The electron repulsion of alane from density matrices under an energy cap

Alane, AlH₃, is trigonal planar, in the yz plane with one bond along z. It has Al–H = 1.59 Å. Ĥ is the Coulomb Hamiltonian of 6 electrons (10 more are frozen) in 7 orbitals: 3a₁′² 2e′⁴ of Hartree–Fock (RHF) in cc-pVDZ, and the 4 virtual combinations closest to the STO-3G space. Its rounded integrals define a finite-basis problem, not the continuum one. Energies are in mEh, with totals counted from E(RHF) = −243.632 Eh. The Fock levels are 3a₁′ −569 (52% on H), 2e′ −430 (70% on H), 2a₂″ 186 (100% on Al), 4a₁′ 353 (52% on Al) and 3e′ 524 (70% on Al). Percentages are uncertified weights of orbitals on sets of like atoms and, below, of vectors in excitations i → a of the RHF determinant (only the largest are listed).

ψ is the lowest of 152 ¹A₁ states (in C₂v), and A is the electron repulsion, Σ1/r_ij over pairs of the 6 active electrons (in Eh). Operators are projected on these states. Enclose ⟨A⟩ in ψ by semidefinite programs over the 245 elements of the one- and two-electron density matrices, given the electron number N, the spin S and an upper bound U on the energy. Bounds are rounded outwards. Widths are taken from the printed bounds; other table entries, intermediate steps and diagnostics use unrounded values.

On the ¹A₁ states, verified factorizations give A₋ = 4.13 ≤ A ≤ A₊ = 5.88. Every state has ⟨O†O⟩ ≥ 0 for O ~ aa (D), a†a† (Q) and a†a (G), and ⟨O†O + OO†⟩ ≥ 0 for aaa (T1) and a†aa (T2). For O ~ a†a that keep its spin and spatial symmetry, the eigenstate ψ also obeys 7 Brillouin equations ⟨[Ĥ, O]⟩ = 0 (B) and, being the lowest, stability, ⟨[O†, [Ĥ, O]]⟩ ≥ 0 (St). So ⟨A⟩ lies between the extremes of A over all density matrices that pass these tests and have ⟨Ĥ⟩ ≤ U; no gap is needed. With U = −35.78, from full CI, verified dual solutions give these intervals, whose widths are in units of 0.0602, the distance from RHF's 4.3549 to the uncertified true 4.2947:
conditions | largest block | seconds | energy ≥ | ⟨A⟩ | width
D and occupations ≤ 2 | 14 | 0.19 | −1130 | [2.70, 4.38] | 28
DQ | 14 | 0.26 | −74 | [4.09, 4.35] | 4.3
DQG | 21 | 0.63 | −42.8 | [4.247, 4.325] | 1.3
DQG + B | 21 | 0.69 | −42.8 | [4.257, 4.311] | 0.90
DQG + T1 + T2 | 124 | 12 | −35.855 | [4.2907, 4.2985] | 0.13
DQG + T1 + T2 + B | 124 | 11 | −35.855 | [4.2920, 4.2971] | 0.085

B removes 31% of the DQG width. It cannot raise the energy bound, since the relaxed set is closed under orbital rotations. T1 and T2 take the distance from that bound to U from 7.02 to 0.075, for which a square-root law predicts a width of 0.078×√(0.075/7.02) ≈ 0.0081; it is 0.0078. Keeping occupations between 0 and 2, DQG + B gives [4.234, 4.313] without D, [4.253, 4.311] without Q and [4.10, 4.32] without G.

On states of this N and S, with the squares O†O sorted by O's spin, the DQG certificates read, with rounded multipliers, A − 4.247 ⪰ 0.00237(U − Ĥ) + squares, whose mean in ψ includes 36% from singlet G, 24% from singlet D and 24% from triplet G; and 4.325 − A ⪰ 0.00315(U − Ĥ) + squares, whose mean in ψ includes 40% from singlet G, 37% from triplet G and 10% from singlet D. DQG's extreme one-electron density matrices (uncertified) differ most in:
element | at the minimum | in ψ | at the maximum
2e′–3e′ | −0.045 | 0.004 | 0.052
3a₁′–4a₁′ | −0.005 | 0.021 | 0.089
4a₁′ | 0.050 | 0.030 | 0.021
2e′ (one orbital) | 1.955 | 1.978 | 1.984
The minimum has |⟨[Ĥ, O]⟩| = 92 for the rotation of 3a₁′ into 4a₁′, and a violated doublet T2 condition, led by a†(2e′) a(3a₁′) a(4a₁′). The maximum has |⟨[Ĥ, O]⟩| = 100 for the rotation of 3a₁′ into 4a₁′, and a violated doublet T2 condition, led by a†(3a₁′) a(4a₁′) a(2e′).

Looser caps give these intervals, beside the extremes over genuine states under the same cap:
cap U | all ¹A₁ states (uncertified) | DQG | DQG + B | DQG + B + St
none | – | [4.04, 5.99] | [4.08, 5.98] | [4.08, 5.20]
0 (RHF) | [4.22, 4.39] | [4.20, 4.40] | [4.22, 4.36] | [4.22, 4.36]
−34.9 (CISD) | [4.282, 4.308] | [4.245, 4.327] | [4.256, 4.313] | [4.256, 4.313]
−35.78 (full CI) | [4.2932, 4.2962] | [4.247, 4.325] | [4.257, 4.311] | [4.257, 4.311]

Under the RHF cap, DQG + B gives a narrower interval than perfect knowledge of which density matrices belong to states would. With no cap, B and St leave 57% of DQG's interval, and B alone 97%. The RHF value, 4.35488, is first excluded by DQ, and DQG + T1 + T2 + B proves that correlation in this space lowers ⟨A⟩ by 0.0577 to 0.0629 Eh.